Sturmian bounds for Li₂He₂H¹⁰⁺ as a piece of the triangular lattice

Nuclei 1–5, of charges 2, 2, 3, 1, 3, are fixed in the xy plane at (0,1), (0,3), (1,0), (1,2) and (1,4), with x in units of 0.3 and y in units of 0.3√3. An electron in ℝ³, at distances r₁, …, r₅ from them, has H = −½Δ − 2/r₁ − 2/r₂ − 3/r₃ − 1/r₄ − 3/r₅ in atomic units. We enclose its ground energy E.

Bounds are rounded outwards (lower ones down, upper ones up), and the ratios Mv/v up for E's lower bound and down for its upper one. Gaps and percentages of −E come from the printed bounds.

The point group C₂v makes the sites within {1,2} and {3,5} equivalent. The table gives the distances Rᵢⱼ, the potential of the other charges Zⱼ, and ⟨H⟩ (rounded up) in each nucleus's own 1s orbital. Distances, overlaps and matrices are shown rounded, but used unrounded.
site | to 1 | to 2 | to 3 | to 4 | to 5 | Σ Zⱼ/Rᵢⱼ | 1s energy
1 | 0 | 1.04 | 0.6 | 0.6 | 1.59 | 10.5 | −11.0
3 | 0.6 | 1.59 | 0 | 1.04 | 2.08 | 7.00 | −11.2
4 | 0.6 | 0.6 | 1.04 | 0 | 1.04 | 12.4 | −8.25
Site 3 gives E ≤ −11.2, and merging all 11 units of charge gives E ≥ −60.5.

In the inner product of −½Δ + k²/2, k/rᵢ = Σₙ Pᵢₙ/n, where Pᵢₙ projects on the n² Sturmians of shell n about site i (hydrogen orbitals, all with exponent k). So H ≥ −k²/2 exactly when K = Σ ZᵢPᵢₙ/n is at most k (Birman–Schwinger). Past shell N, replacing 1/n by 1/(N+1) raises K and gives a lower bound on E, while replacing it by 0 gives an upper bound. As Σₙ Pᵢₙ = 1, either leaves a finite matrix.

For N = 1, K ≤ 5.5 + ½Σ ZᵢPᵢ₁, and that sum's nonzero eigenvalues are those of Mᵢⱼ = S(Rᵢⱼ)Zⱼ, with the overlap S(R) = (1+kR)e^(−kR). For a positive v, the top one lies between the least and greatest (Mv)ᵢ/vᵢ (Collatz–Wielandt). At k = 7.1, S(0.6) = 0.074, S(1.04) = 0.0052 and the rest are under 0.0005. Here are M, with its columns summed over equivalent sites, and a v:
M | 1,2 | 3,5 | 4 | v | Mv/v
1 | 2.010 | 0.223 | 0.074 | 1 | 2.309
3 | 0.149 | 3.000 | 0.005 | 1 | 3.155
4 | 0.297 | 0.031 | 1 | 1 | 1.329
So K ≤ 5.5 + 3.155/2 ≤ 7.1, and E ≥ −25.205.
For the upper bound, K ≥ Σ ZᵢPᵢ₁. At k = 3.7, S(0.6) = 0.350, S(1.04) = 0.104, S(1.59) = 0.019 and S(2.08) = 0.0040. Here are M, with its columns summed over equivalent sites, and a v:
M | 1,2 | 3,5 | 4 | v | Mv/v
1 | 2.207 | 1.107 | 0.350 | 6 | 3.732
3 | 0.738 | 3.012 | 0.104 | 7 | 3.703
4 | 1.399 | 0.622 | 1 | 4 | 4.186
So K reaches 3.703 ≥ 3.7, and E ≤ −6.845.

More shells, with k tuned, give these bounds in interval arithmetic. Only functions invariant under C₂v are needed, as the ground state is positive.
N | functions | tail 11/(N+1) | lower | upper | gap/(−E) | time
1 | 3 | 11/2 | −24.7 | −6.9 | 139% | 30 ms
2 | 11 | 11/3 | −17.0 | −9.0 | 62% | 30 ms
3 | 27 | 11/4 | −14.5 | −10.6 | 30% | 30 ms
4 | 53 | 11/5 | −13.6 | −11.6 | 16% | 30 ms
6 | 146 | 11/7 | −13.02 | −12.49 | 4.1% | 60 ms
8 | 310 | 11/9 | −12.92 | −12.71 | 1.6% | 0.1 s
12 | 931 | 11/13 | −12.868 | −12.809 | 0.46% | 0.9 s
15 | 1732 | 11/16 | −12.859 | −12.826 | 0.26% | 3.4 s
From N = 8 to 15 the gap falls like N^−2.9. The upper bound passes site 3's −11.2 by N = 4. An uncertified Ritz calculation in 287 Gaussians gives −12.846.

A cut only misprices the weight beyond it. Here, uncertified, are the N = 15 trial state's weights ⟨Pᵢₙ⟩ in percent, the Gaussians' ⟨1/rᵢ⟩ = −∂E/∂Zᵢ, and the same derivative of the N = 2 lower bound.
site | n=1 | 2 | 3 | 4 | 5 | n>5 | ⟨1/rᵢ⟩ | at N=2
1 | 28.1 | 23.3 | 16.2 | 13.7 | 8.3 | 10.4 | 1.71 | 2.13
3 | 19.9 | 16.3 | 15.2 | 12.0 | 11.0 | 25.6 | 1.40 | 3.32
4 | 21.0 | 31.0 | 27.9 | 10.7 | 4.6 | 4.8 | 1.65 | 1.83
So ⟨−½Δ⟩ ≈ −12.85 + 4×1.71 + 6×1.40 + 1.65 ≈ 4.0. Cutting only some sites from 8 shells to 2 drops the lower bound from −12.92 to −14.79 for {3,5} (15% of −E), −13.81 for {1,2} (6.9%) and −13.04 for {4} (0.94%).

Changing the charge of {1,2}, at N = 8:
charge | E
0.5 | [−8.48, −8.22]
1 | [−9.82, −9.59]
1.5 | [−11.30, −11.08]
2 | [−12.92, −12.71]
2.5 | [−14.71, −14.48]
3 | [−16.70, −16.41]
E is concave in it, with slope −2⟨1/r₁⟩. So the chords from 2 to 1 and 3 prove 1.4 ≤ ⟨1/r₁⟩ ≤ 2.00.